Error bounds on the C1–C2 π bond order in cyclooctatetraene

Cyclooctatetraene, C₈H₈, is the planar ring CH–CH–CH–CH–CH–CH–CH–CH, numbered 1 to 8 in that order. The ring atoms lie on a circle in the yz plane, with z pointing from its centre to the middle of C1–C2 and numbers increasing from +z towards +y, and outside bonds are radial. Its bonds, and their symmetric copies, are C1–C2 = 1.35, C2–C3 = 1.47 and C–H = 1.09 Å. Ĥ is the Coulomb Hamiltonian of 8 π electrons (48 more are frozen) in 8 orbitals: π₁² π₂² π₃² π₄² of Hartree–Fock (RHF) in cc-pVDZ, and the 4 virtual π combinations closest to the STO-3G space. Its rounded integrals define a finite-basis problem, not the continuum one. Energies are in mEh, with totals counted from E(RHF) = −307.525 Eh. The Fock levels are π₁ −482, π₂ −401, π₃ −401, π₄ −262, π₅ 113, π₆ 325, π₇ 325 and π₈ 466. Percentages are uncertified weights of vectors in excitations i → a of the RHF determinant (only the largest are listed).

ψ is the lowest of 468 ¹Ag states (in D₂h), and A is the C1–C2 π bond order, ½(u†v + v†u) summed over spin, for their atomic p_x orbitals u and v, averaged over its D₂h images. Operators are projected on these states. Atomic orbitals are the valence STO-3G functions, projected on the active orbitals and Löwdin-orthogonalized. Enclose ⟨A⟩ in ψ from the means E, a and standard deviations σ, Δ of Ĥ, A in trial states φ: Ritz vectors in the Hartree–Fock determinant's Krylov spaces. A sharp floor under the second level may be used. Bounds are rounded outwards. Widths are taken from the printed bounds; other table entries, intermediate steps and diagnostics use unrounded values.

As an exception, ratios quoted in the text come from the printed numbers. Bounds on sin θ are rounded up, and the worst-case cos θ down.

The one-electron matrix of A has the rounded eigenvalues −0.25 (×2), 0 (×4), 0.25 (×2). Filling the unrounded ones from either end with 4 pairs gives A₋ = −1 ≤ A ≤ A₊ = 1. Shell by shell, RHF gives 2×0.1250 (π₁) − 2×0.0184 (π₂) + 2×0.2316 (π₃) + 2×0.1250 (π₄) ≈ 0.926. The determinant's Δ² = 2×0.0653² (π₂ → π₆) + 2×0.0653² (π₃ → π₇) ≈ 0.131², and its σ² = 280² is 9.0% π₂ π₄ → π₅ π₇, 9.0% π₃ π₄ → π₅ π₆ and 7.0% π₁ π₄ → π₅ π₈. The second ¹Ag level (66% π₄² → π₅²), rounded down, is β = 112. A verified Cholesky factorization of Ĥ − β plus a rank-one term proves that only ψ lies below it (this step needs the whole matrix, and is not timed below).

Write ψ = φ cos θ + χ sin θ, with χ ⊥ φ. Any admixture of levels above β adds to the spread of φ's energy, so (Temple, Eckart) tan θ ≤ σ/(β − E), which for Krylov 2 is 124.5/(112 + 90.4): at worst, sin θ = 0.524 and cos θ = 0.8517. If B ⪰ 0 has mean b in φ, Cauchy–Schwarz gives ⟨B⟩ ≥ ⟨ψ|B|φ⟩²/b ≥ (b cos θ − Δ sin θ)²/b for a positive bracket (Weinhold). Here a = 0.883 and Δ = 0.2376. For B = A + 1 the bracket is 1.883×0.8517 − 0.2376×0.524 = 1.479, so ⟨A⟩ ≥ −1 + 1.479²/1.883 ≈ 0.16. For B = 1 − A the bracket is 0.117×0.8517 − 0.2376×0.524 = −0.025, which adds nothing to A₊.

The same steps for each trial state, with the milliseconds taken to find it, give:
φ | dimension | ms | E | σ | a | Δ | sin θ ≤ | lower | upper
RHF | 1 | <0.1 | 0.0 | 280 | 0.926 | 0.131 | 0.929 | −0.82 | A₊
Krylov 2 | 2 | 0.4 | −90.4 | 124 | 0.883 | 0.238 | 0.524 | 0.16 | A₊
Krylov 4 | 4 | 0.7 | −104.5 | 32.6 | 0.864 | 0.279 | 0.149 | 0.74 | 0.94
Krylov 6 | 6 | 1 | −105.7 | 15.8 | 0.862 | 0.281 | 0.0723 | 0.812 | 0.901
Krylov 8 | 8 | 1 | −106.0 | 7.91 | 0.859 | 0.283 | 0.0363 | 0.836 | 0.880
Krylov 12 | 12 | 2 | −106.1 | 0.562 | 0.8579 | 0.284 | 0.00258 | 0.8564 | 0.8594
Krylov 16 | 16 | 2 | −106.1 | 0.0359 | 0.85791 | 0.284 | 0.000165 | 0.85781 | 0.85801

The RHF value, 0.926334, is first excluded by Krylov 6, and Krylov 16 proves that correlation in this space lowers ⟨A⟩ by 0.06832 to 0.06853. The width at Krylov 16 is 0.29% of 0.0684, the distance from RHF's 0.9263 to the uncertified true 0.8579.

Diagonalization (uncertified) gives E₀ = −106.06 and ⟨A⟩ = 0.857916, and locates the slack. For some of the trial states, the table compares the bound on sin θ that an exact E₀ would allow with the true value, and then shows what the error χ is made of and how much it changes ⟨A⟩:
φ | E − E₀ | Eckart's √((E − E₀)/(β − E₀)) | true sin θ | χ | unsigned cosine of χ and (A − a)φ | linear term, sin 2θ ⟨χ, Aφ⟩ | ⟨A⟩ − a
Krylov 2 | 16 | 0.27 | 0.16 | 69% doubles | 0.12 | −0.0095 | −0.025
Krylov 4 | 1.5 | 0.084 | 0.070 | 91% doubles | 0.087 | −0.0034 | −0.0058
Krylov 6 | 0.36 | 0.041 | 0.035 | 82% doubles | 0.18 | −0.0035 | −0.0041
Krylov 8 | 0.061 | 0.017 | 0.012 | 65% doubles | 0.20 | −0.0013 | −0.0014
Krylov 12 | 0.00030 | 0.0012 | 0.00067 | 63% doubles | 0.057 | 2.1×10⁻⁵ | 2.1×10⁻⁵

At Krylov 4, the bound on sin θ is 2.1 times the truth: it allows for an error only 218 above E₀, while the root-mean-square excitation is 469.

With Krylov 16's sin θ ≤ 0.000165, other observables are bounded too:
observable | range | RHF | a | Δ | lower | upper
quadrupole moment Θ_xx, ½Σq(3x² − r²) over all charges q, about the centre of nuclear charge (in ea₀²) | [−8.67, 0.85] | −8.6335 | −8.32709 | 0.825 | −8.32737 | −8.32681
kinetic energy, ½Σp² over the 8 active electrons (in Eh) | [7.94, 16.81] | 7.9574 | 8.25980 | 0.772 | 8.25955 | 8.26006